The hyperfine ground state of a donor with 89 nuclei

A spin 1/2, S₁, has H = Σ A S₁·I (model values, MHz) with 1 × ³¹P (I = 1/2, A = 50), 4 × ²⁹Si (I = 1/2, A = 40), 12 × ²⁹Si (I = 1/2, A = 15), 12 × ²⁹Si (I = 1/2, A = 12), 12 × ²⁹Si (I = 1/2, A = 8), 12 × ²⁹Si (I = 1/2, A = 6), 12 × ²⁹Si (I = 1/2, A = 4) and 24 × ²⁹Si (I = 1/2, A = 3). Bound the lowest energy E₀.

Bounds are rounded outwards (lower ones down, upper ones up), term by term in the sums for δ and for the coupled state. Errors come from the printed bounds.

E₀ is at least the sum of the minima of H's parts, and for spins a ≤ b a dot product lies between −a(b+1) and ab. Nucleus by nucleus, E₀ ≥ −50×(1/2)×(1/2 + 1) − 4×40×(1/2)×(1/2 + 1) − 12×15×(1/2)×(1/2 + 1) − 12×12×(1/2)×(1/2 + 1) − 12×8×(1/2)×(1/2 + 1) − 12×6×(1/2)×(1/2 + 1) − 12×4×(1/2)×(1/2 + 1) − 24×3×(1/2)×(1/2 + 1) = −616.5.

Call the groups' total spins S₂ to S₉. A star of bonds has no sign problem, so by Perron–Frobenius the ground state has each at its largest size, K = 1/2 for S₂, 4×1/2 = 2 for S₃, 12×1/2 = 6 for S₄, 12×1/2 = 6 for S₅, 12×1/2 = 6 for S₆, 12×1/2 = 6 for S₇, 12×1/2 = 6 for S₈ and 24×1/2 = 12 for S₉. Lieb–Mattis gives its total spin, S = |1/2 + 2 + 6 + 6 + 6 + 6 + 6 + 12 − 1/2| = 44. The collinear state gives E₀ ≤ −(1/2)×(50×1/2 + 40×2 + 15×6 + 12×6 + 8×6 + 6×6 + 4×6 + 3×12) = −205.5, and group by group E₀ ≥ −50×(1/2)×(1/2 + 1) − 40×(1/2)×(2 + 1) − 15×(1/2)×(6 + 1) − 12×(1/2)×(6 + 1) − 8×(1/2)×(6 + 1) − 6×(1/2)×(6 + 1) − 4×(1/2)×(6 + 1) − 3×(1/2)×(12 + 1) = −274.5.

Slice the couplings into nested layers, each with one coupling to a sum of spins S(…):
  10 S₁·S₂ ≥ −10×(1/2)×(1/2 + 1) = −7.5
  25 S₁·S(2,3) ≥ −25×(1/2)×(5/2 + 1) = −43.75
  3 S₁·S(2,3,4) ≥ −3×(1/2)×(17/2 + 1) = −14.25
  4 S₁·S(2,3,4,5) ≥ −4×(1/2)×(29/2 + 1) = −31
  2 S₁·S(2…6) ≥ −2×(1/2)×(41/2 + 1) = −21.5
  2 S₁·S(2…7) ≥ −2×(1/2)×(53/2 + 1) = −27.5
  S₁·S(2…8) ≥ −1×(1/2)×(65/2 + 1) = −16.75
  3 S₁·S(2…9) ≥ −3×(1/2)×(89/2 + 1) = −68.25
So E₀ ≥ −230.5.

For spin 1/2 and A > 0 the ground state has every group up and the central spin down, mixed with single flip-flops. Its energy is −ΣAK/2 − δ, where the secular equation reads δ = Σ A²K/(2ΣAK + 2δ − A). Here 2ΣAK = 822 and A²K = 50²×1/2 = 1250, 40²×2 = 3200, 15²×6 = 1350, 12²×6 = 864, 8²×6 = 384, 6²×6 = 216, 4²×6 = 96, 3²×12 = 108. The right side falls with δ, so upper and lower bounds alternate, starting from half the largest A:
  δ ≤ 25 gives δ ≥ 1250/822 + 3200/832 + 1350/857 + 864/860 + 384/864 + 216/866 + 96/868 + 108/869 ≥ 1.52 + 3.846 + 1.575 + 1.004 + 0.444 + 0.249 + 0.11 + 0.124 = 8.872
  δ ≥ 8.872 gives δ ≤ 1250/789.744 + 3200/799.744 + 1350/824.744 + 864/827.744 + 384/831.744 + 216/833.744 + 96/835.744 + 108/836.744 ≤ 1.583 + 4.002 + 1.637 + 1.044 + 0.462 + 0.26 + 0.115 + 0.13 = 9.233
  δ ≤ 9.233 gives δ ≥ 1250/790.466 + 3200/800.466 + 1350/825.466 + 864/828.466 + 384/832.466 + 216/834.466 + 96/836.466 + 108/837.466 ≥ 1.5813 + 3.9976 + 1.6354 + 1.0428 + 0.4612 + 0.2588 + 0.1147 + 0.1289 = 9.2207
  δ ≥ 9.2207 gives δ ≤ 1250/790.4414 + 3200/800.4414 + 1350/825.4414 + 864/828.4414 + 384/832.4414 + 216/834.4414 + 96/836.4414 + 108/837.4414 ≤ 1.5814 + 3.9978 + 1.6355 + 1.043 + 0.4613 + 0.2589 + 0.1148 + 0.129 = 9.2217
So E₀ ≥ −(822/4 + 9.2217) = −214.7217, and E₀ ≤ −214.7207.

From above, couple spins of sizes a and b to c (a ⊗ b → c), step by step. In a coupled state Sᵢ acts as gᵢS(X) (projection theorem), with g = 1 at first. Joining X to Y adds the energy G times the product S(X)·S(Y), where G = Σ A gᵢgⱼ over the bonds between them:
  Align S(2…7) to 53/2: g = 1/53 for spin 1/2, 4/53 for spin 2 and 12/53 for spin 6.
  Align S(8,9) to 18: g = 1/3 for spin 6 and 2/3 for spin 12.
  S₁ with S(2…7), 1/2 ⊗ 53/2 → 26: product (702 − 0.75 − 728.75)/2 = −13.75, G = 50×(1/53) + 40×(4/53) + 15×(12/53) + 12×(12/53) + 8×(12/53) + 6×(12/53) = 702/53, energy < −182.122; g scales by (0.75 − 13.75)/702 = −1/54 and 55/54.
  S(1…7) with S(8,9), 26 ⊗ 18 → 44: product (1980 − 702 − 342)/2 = 468, G = 4×(−1/54)×(1/3) + 3×(−1/54)×(2/3) = −5/81, energy −260/9.
So E₀ ≤ −182.122 − 260/9 < −211.01, with S = 44.

Diagonalizing 9 states certifies −214.7215 ≤ E₀ ≤ −214.7214 MHz. Measured from the upper end, and relative to the 9.2214 that it gains below the collinear state, the errors are 4357% for nuclei, 648% for groups, 171% for layers, <0.01% for δ's lower bound on E₀ and 40% for the coupled state. At total Sᶻ = 44, ⟨Sᶻ⟩ ≈ −0.478 for S₁, 0.496 for S₂, 1.990 for S₃, 5.996 for S₄, 5.998 for S₅, 5.999 for S₆, 5.999 for S₇, 6.000 for S₈ and 12.000 for S₉.